Quantum free energy of two trapped particles with a quartic bond at T = 1

With ħ and Boltzmann's constant 1, H = (p_x² + p_y²)/2 + V on the whole plane, and V = x² + y² + (x − y)⁴. Bound F = −T ln Z, where Z = tr e^(−H/T).

Bounds are rounded outwards (lower ones down, upper ones up), and the gaps between them come from the printed numbers, unless stated otherwise.

Expanded, V = x⁴ − 4x³y + 6x²y² − 4xy³ + y⁴ + x² + y².

Take a Gaussian state centred at 0 with covariances [9/25, 1/5; 1/5, 9/25] in position and [3/2, −1/3; −1/3, 3/2] in momentum. By Wick, ⟨x⁴⟩ = 243/625, ⟨x³y⟩ = 27/125, ⟨x²y²⟩ = 131/625, ⟨xy³⟩ = 27/125, ⟨y⁴⟩ = 243/625, ⟨x²⟩ = 9/25 and ⟨y²⟩ = 9/25, so ⟨H⟩ = 3/2 + 243/625 − 108/125 + 786/625 − 108/125 + 243/625 + 9/25 + 9/25 = 3159/1250. The covariances' product has eigenvalues (n + ½)² = 22/75, 49/75, and those Bose occupations give the entropy S = Σ[(n + 1)ln(n + 1) − n ln n] ≈ 0.88907. Any state has ⟨H⟩ − TS ≥ F (Gibbs–Bogoliubov), so F ≤ 1.6382.

Oscillator states |n,m⟩ of frequencies 8/3 and 8/3 have ⟨H⟩ = (27/128)n² + (27/32)nm + (27/128)m² + (899/384)n + (899/384)m + 409/192, whose lowest values are 2.130, 4.682, 4.682, 7.656, 7.656, 8.078. By Peierls's inequality their Boltzmann factors sum to at most Z, so all those with n, m ≤ 17 together give F ≤ 1.9760.

From below, V = 2x² − 2xy + 2y² − 1/4 + P with P = (x² − 2xy + y² − 1/2)² ≥ 0. Dropping P lowers every level, and leaves a harmonic well with floor −1/4, Hessian [4, −2; −2, 4] and ω² = 2, 6. The floor plus Σ T ln(2 sinh(ω/2T)), about −0.25000 + 0.42856 + 1.13445, gives F ≥ 1.3130.

Golden–Thompson, tr e^(A+B) ≤ tr e^A e^B, puts F above its classical value: Z ≤ (T/2π) ∫e^(−V/T). The first factor is 0.15915, and interval arithmetic puts the integral at most 1.9489, so F ≥ 1.1706.

Jensen's inequality for paths about their centroid (Feynman–Hibbs) smears V with variance 1/(12T) = 1/12 into x⁴ − 4x³y + 6x²y² − 4xy³ + y⁴ + 2x² − 2xy + 2y² + 1/4. The same formula then bounds Z from below, with an integral of at least 1.1988, so F ≤ 1.6566.

Another split, picked for its gap in a larger basis, is V = 5x² − 8xy + 5y² − 4 + P with P = (x² − 2xy + y² − 2)². Now keep P, and let Π project on the harmonic well's states of few quanta. The levels of ΠHΠ bound F from above. Replacing P by the smaller PΠ(ΠPΠ)⁻¹ΠP (Bazley–Fox) bounds it from below, and changes only finitely many harmonic levels, so the rest sum exactly. Gaps are relative to the estimated mean energy above V's minimum, Δ ≈ 2.54.
quanta | states | F ≥ | F ≤ | gap/Δ | time
1 | 3 | 0.781 | 1.797 | 40% | <0.01 s
2 | 6 | 1.337 | 1.662 | 13% | <0.01 s
4 | 15 | 1.593 | 1.618 | 0.98% | <0.01 s
6 | 28 | 1.6112 | 1.6129 | 0.067% | 0.01 s
8 | 45 | 1.61237 | 1.61250 | 0.0051% | 0.01 s
12 | 91 | 1.6124422 | 1.6124432 | 3.9×10⁻⁵% | 0.04 s
With 15 states the first levels lie in [1.9404, 1.9410], [3.353, 3.358], [4.768, 4.772], [4.93, 4.97], [5.89, 6.30], [6.15, 6.38]. With the first split, 45 states would leave an unrounded gap of 0.040% of Δ. That split's harmonic bound beats the first row's lower bound.

These are the bounds on F over a range of temperatures, with each simple method's parameters chosen anew.
T | harmonic: F ≥ | classical: F ≥ | 91 states | Gaussian: F ≤ | Peierls: F ≤ | Hibbs: F ≤
2 | −0.340 | −0.169 | [0.119, 0.121] | 0.178 | 0.958 | 0.132
1 | 1.313 | 1.170 | [1.612, 1.613] | 1.639 | 1.976 | 1.657
1/2 | 1.651 | 1.219 | [1.908, 1.909] | 1.926 | 2.125 | 2.133
1/4 | 1.686 | 0.931 | [1.939, 1.940] | 1.958 | 2.130 | 3.144